Adding strictly correlated electrons to 8 sites of a square lattice

A finite lattice model has any number of electrons, at most one per site. The sites are A (0,0), B (1,1), C (3,0), D (4,0), E (3,1), F (4,1), G (3,2), H (4,2):

  A     C D
    B   E F
        G H

The Coulomb pair energy 120/r is rounded to w = 120, 85, 60, 54, 40, 38, 33, 30, 29, 27 at squared distances r² = 1, 2, 4, 5, 9, 10, 13, 16, 17, 20. For 0 ≤ x ≤ 0.7 the mean occupations are ρ = A x, B 0.3 + x, C 0.6, D 0.5, E 0.8, F 0.6, G 0.6, H 0.3 + x. A plan is a mixture of configurations (lists of occupied sites) with these means, and V(x) is the least mean repulsion of any plan.

The pair energies are
   B  C   D   E   F   G   H
A 85 40  30  38  29  33  27
B    54  38  60  40  54  38
C       120 120  85  60  54
D            85 120  54  60
E               120 120  85
F                    85 120
G                       120

Lower bounds. For a potential u on the sites, let c be the least of repulsion minus summed u over the 256 configurations. Averaging over a plan gives V(x) ≥ c + Σ u_i ρ_i(x), a line of slope u_A + u_B + u_H. Each u below is optimal at the stated x, and a configuration that attains c is in brackets.
1. At x = 0, u = (101, 144, 300, 294, 360, 325, 265, 228) has c = 360 − 1020 = −660 (ADEG) and Σuρ = 1080.6 + 473x, so V ≥ 420.6 + 473x.
2. At x = 0.7, u = (219, 295, 414, 394, 479, 456, 408, 392) has c = 995 − 2255 = −1260 (ABCEFH) and Σuρ = 1553.1 + 906x, so V ≥ 293.1 + 906x.
3. Lines 1 and 2 cross at x ≈ 0.29, where u = (140, 198, 348, 332, 410, 394, 344, 332) has c = 730 − 1636 = −906 (ACEFG) and Σuρ = 1304.6 + 670x, so V ≥ 398.6 + 670x.
4. Lines 1 and 3 cross at x ≈ 0.11, where u = (132, 178, 332, 324, 390, 388, 327, 321) has c = 656 − 1503 = −847 (ACDFG) and Σuρ = 1251.9 + 631x, so V ≥ 404.9 + 631x.
5. Lines 2 and 3 cross at x ≈ 0.45, where u = (213, 275, 381, 365, 447, 427, 381, 365) has c = 927 − 2046 = −1119 (ABDEGH) and Σuρ = 1445.5 + 853x, so V ≥ 326.5 + 853x.
6. Lines 1 and 4 cross at x ≈ 0.10, where u = (102, 145, 301, 294, 360, 325, 265, 228) has c = 332 − 993 = −661 (ACFG) and Σuρ = 1081.5 + 475x, so V ≥ 420.5 + 475x.
7. Lines 3 and 4 cross at x ≈ 0.16, where u = (139, 193, 347, 332, 405, 391, 340, 329) has c = 659 − 1552 = −893 (ACDEH) and Σuρ = 1293.4 + 661x, so V ≥ 400.4 + 661x.
8. Lines 3 and 5 cross at x ≈ 0.39, where u = (180, 242, 348, 332, 414, 394, 348, 332) has c = 546 − 1500 = −954 (ABDEH) and Σuρ = 1323.4 + 754x, so V ≥ 369.4 + 754x.
9. Lines 2 and 5 cross at x ≈ 0.63, where u = (215, 276, 395, 379, 460, 441, 393, 378) has c = 924 − 2098 = −1174 (ABCFGH) and Σuρ = 1491.1 + 869x, so V ≥ 317.1 + 869x.
10. Lines 3 and 8 cross at x ≈ 0.35, where u = (140, 202, 348, 332, 414, 394, 348, 332) has c = 730 − 1644 = −914 (ACEFG) and Σuρ = 1311.4 + 674x, so V ≥ 397.4 + 674x.
11. Lines 5 and 9 cross at x ≈ 0.59, where u = (214, 275, 382, 366, 447, 428, 381, 366) has c = 924 − 2046 = −1122 (ABCFGH) and Σuρ = 1447.5 + 855x, so V ≥ 325.5 + 855x.
12. Lines 2 and 9 cross at x ≈ 0.65, where u = (216, 278, 397, 380, 462, 442, 394, 378) has c = 924 − 2105 = −1181 (ABCFGH) and Σuρ = 1496.2 + 872x, so V ≥ 315.2 + 872x.

Upper bounds. At both ends, and wherever the highest line changes, a plan attains it:
x = 0: 0.3 BDEH + 0.3 CEFG + 0.1 CDFG + 0.1 CEF + 0.1 CFG + 0.1 DEG costs 0.3·366 + 0.3·590 + 0.1·524 + 0.1·325 + 0.1·230 + 0.1·259 = 420.6.
Lines 1 and 6, x = 0.1/2 = 0.05: 0.35 BDEH + 0.35 CEFG + 0.1 CDFG + 0.1 CFG + 0.05 ADEG + 0.05 CEF costs 0.35·366 + 0.35·590 + 0.1·524 + 0.1·230 + 0.05·360 + 0.05·325 = 444.25.
Lines 6 and 4, x = 15.6/156 = 0.1: 0.4 BDEH + 0.4 CEFG + 0.1 ACFG + 0.1 CDFG costs 0.4·366 + 0.4·590 + 0.1·332 + 0.1·524 = 468.
Lines 4 and 7, x = 4.5/30 = 0.15: 0.4 BDEH + 0.4 CEFG + 0.1 ACDFG + 0.05 ACFGH + 0.05 BCFG costs 0.4·366 + 0.4·590 + 0.1·656 + 0.05·653 + 0.05·378 = 499.55.
Lines 7 and 3, x = 1.8/9 = 0.2: 0.3 BDEH + 0.3 CEFG + 0.1 ACEFH + 0.1 ADEGH + 0.1 BCDFG + 0.1 BCFG costs 0.3·366 + 0.3·590 + 0.1·718 + 0.1·652 + 0.1·710 + 0.1·378 = 532.6.
Lines 3 and 10, x = 1.2/4 = 0.3: 0.3 BDEH + 0.2 ACEFG + 0.1 ADEGH + 0.1 BCDFG + 0.1 BCEFH + 0.1 BCFGH + 0.1 CEFG costs 0.3·366 + 0.2·730 + 0.1·652 + 0.1·710 + 0.1·776 + 0.1·710 + 0.1·590 = 599.6.
Lines 10 and 8, x = 28/80 = 0.35: 0.25 ACEFG + 0.25 BDEH + 0.15 BCFGH + 0.1 ADEGH + 0.1 BCEFH + 0.05 BCDEH + 0.05 BCDFG + 0.05 BDEFG costs 0.25·730 + 0.25·366 + 0.15·710 + 0.1·652 + 0.1·776 + 0.05·714 + 0.05·710 + 0.05·776 = 633.3.
Lines 8 and 5, x = 42.9/99 = 13/30: 0.2 BCFGH + 1/6 ABDEH + 1/6 ACEFG + 2/15 BCEFH + 0.1 ADEGH + 0.1 BCDEH + 0.1 BDEFG + 1/30 BDEGH costs 0.2·710 + (1/6)·546 + (1/6)·730 + (2/15)·776 + 0.1·652 + 0.1·714 + 0.1·776 + (1/30)·714 = 10442/15.
Lines 5 and 11, x = 1/2 = 0.5: 0.3 BCEFH + 0.2 ABDEGH + 0.1 ABDEH + 0.1 ACEFG + 0.1 ADEGH + 0.1 BCDFG + 0.1 BCFGH costs 0.3·776 + 0.2·927 + 0.1·546 + 0.1·730 + 0.1·652 + 0.1·710 + 0.1·710 = 753.
Lines 11 and 9, x = 8.4/14 = 0.6: 0.3 ABDEGH + 0.3 BCEFH + 0.2 ABCFGH + 0.1 ADEFG + 0.1 BCDEH costs 0.3·927 + 0.3·776 + 0.2·924 + 0.1·714 + 0.1·714 = 838.5.
Lines 9 and 12, x = 1.9/3 = 19/30: 1/3 ABDEGH + 0.3 BCEFH + 1/6 ABCFGH + 1/15 ABDEFH + 1/30 ACDEGH + 1/30 ACEFG + 1/30 BCDEH + 1/30 BCDFG costs (1/3)·927 + 0.3·776 + (1/6)·924 + (1/15)·975 + (1/30)·1046 + (1/30)·730 + (1/30)·714 + (1/30)·710 = 13012/15.
Lines 12 and 2, x = 22.1/34 = 0.65: 0.3 ABDEGH + 0.3 BCEFH + 0.2 ABCFGH + 0.05 ABDEFG + 0.05 ABDEFH + 0.05 ACDEGH + 0.05 BCDEH costs 0.3·927 + 0.3·776 + 0.2·924 + 0.05·991 + 0.05·975 + 0.05·1046 + 0.05·714 = 882.
x = 0.7: 0.3 ABDEGH + 0.2 ABCFGH + 0.2 BCEFH + 0.1 ABCEFH + 0.1 ABDEFH + 0.1 BCDEGH costs 0.3·927 + 0.2·924 + 0.2·776 + 0.1·995 + 0.1·975 + 0.1·1122 = 927.3.
Mixing neighbouring plans attains it in between, so V is exact throughout. Its greatest sag below its end-to-end chord is 40.65, and relative to that the largest gap was 89% with 2 lines, 24% with 3 or 4, 9.6% with 5 to 7, 1.7% with 8, 0.47% with 9, 0.43% with 10 and 0.11% with 11.

At a kink two potentials are optimal, so their difference stops a combination of counts n from fluctuating:
x | slope | in every optimal plan
0.05 | 473 → 475 | n(ABC) = 1
0.1 | 475 → 631 | 93n(H) + 63n(F) + 62n(G) + 33n(B) + 31n(C) + 30n(ADE) = 186, and also n(BC) = 1
0.15 | 631 → 661 | 15n(BCE) + 13n(G) + 8n(DH) + 7n(A) + 3n(F) = 46, and also n(ABCE) = 2
0.2 | 661 → 670 | 5n(BE) + 4n(G) + 3n(FH) + n(AC) = 13, and also n(BEFGH) = 3
0.3 | 670 → 674 | n(BEG) = 2
0.35 | 674 → 754 | n(AB) = 1
13/30 | 754 → 853 | n(ABCDEFGH) = 5
0.5 | 853 → 855 | n(ACDFH) = 3
0.6 | 855 → 869 | 13n(CDEF) + 12n(GH) + n(AB) = 52, and also n(ABCDEF) = 4
19/30 | 869 → 872 | 2n(BCE) + n(ADFG) = 7
0.65 | 872 → 906 | 17n(BCE) + 14n(DFGH) + 3n(A) = 79, and also n(ABCE) = 3
For any bias b between 475 and 631, V(x) − bx is least at x = 0.1. Of the slope's overall rise of 433, the kinks where the total number is sharp carry 156 at x = 0.1 (four electrons) and 99 at x = 13/30 (five electrons).